Counting the bound states of a sech-type well on the line

A particle on the line has H = −d²/dx² + V with V = −36 sech⁴x + 16 sech⁶x (ħ²/2m = 1). How many levels E₀ < E₁ < … lie below the continuum among even states? Also enclose the highest of them.

Bounds are rounded outwards (lower ones down, upper ones up). Gaps and percentages come from the rounded numbers as printed.

All levels below are those among even states. Put y = sech²x ∈ (0, 1], so that y′ = −2y tanh x, tanh²x = 1 − y and V = 16y³ − 36y². The continuum starts at 0, which is also the min–max value of any level that doesn't exist.

The Pöschl–Teller potential V₀ = −20y has levels eₙ = −(4 − 2n)² for n < 2, and a continuum from 0. Since
  V − V₀ = 20y − 36y² + 16y³ = y(1 − y)(20 − 16y) ≥ 0
min–max gives E₂ ≥ 0. So there are at most two levels among even states.

Take φ = sech²x and the orthogonal χ = (y − 4/5)φ. Matrix elements are taken as (g, Hh) = ∫(g′h′ + Vgh). Averaging over the normalized φ², ⟨yⁿ⁺¹⟩/⟨yⁿ⟩ = 2(n + 2)/(2n + 5), so ⟨y⟩ = 4/5, ⟨y²⟩ = 24/35, ⟨y³⟩ = 64/105, ⟨y⁴⟩ = 128/231 and ⟨y⁵⟩ = 512/1001. Then
  (φ, Hφ) = ⟨4 − 4y − 36y² + 16y³⟩ = 4 − 16/5 − 864/35 + 1024/105 = −212/15
  (φ, Hχ) = ⟨−16/5 + 56y/5 + 104y²/5 − 244y³/5 + 16y⁴⟩ = −16/5 + 224/25 + 2496/175 − 15616/525 + 2048/231 = −1648/1925
  (χ, Hχ) = ⟨64/25 − 384y/25 + 144y²/25 + 1296y³/25 − 308y⁴/5 + 16y⁵⟩ = 64/25 − 1536/125 + 3456/875 + 27648/875 − 512/15 + 8192/1001 = −6976/53625
  ‖χ‖² = ⟨16/25 − 8y/5 + y²⟩ = 16/25 − 32/25 + 24/35 = 8/175
The Ritz values solve (E + 212/15)(E + 6104/2145) = 339488/21175, so E₀ ≤ −1214/143 − √((12106/2145)² + 339488/21175) < −15.409 and E₁ ≤ −1214/143 + √((12106/2145)² + 339488/21175) < −1.569. That is below 0, so the count among even states is exactly two.

With the same comparison to V₀ = −20y, min–max gives E₁ ≥ −4.

So −4.000 ≤ E₁ ≤ −1.569, a gap of 150% of its binding energy. Numerically (uncertified) E₁ ≈ −1.6218. On the same scale the lower bound misses it by 147%, and the upper by 3.3%.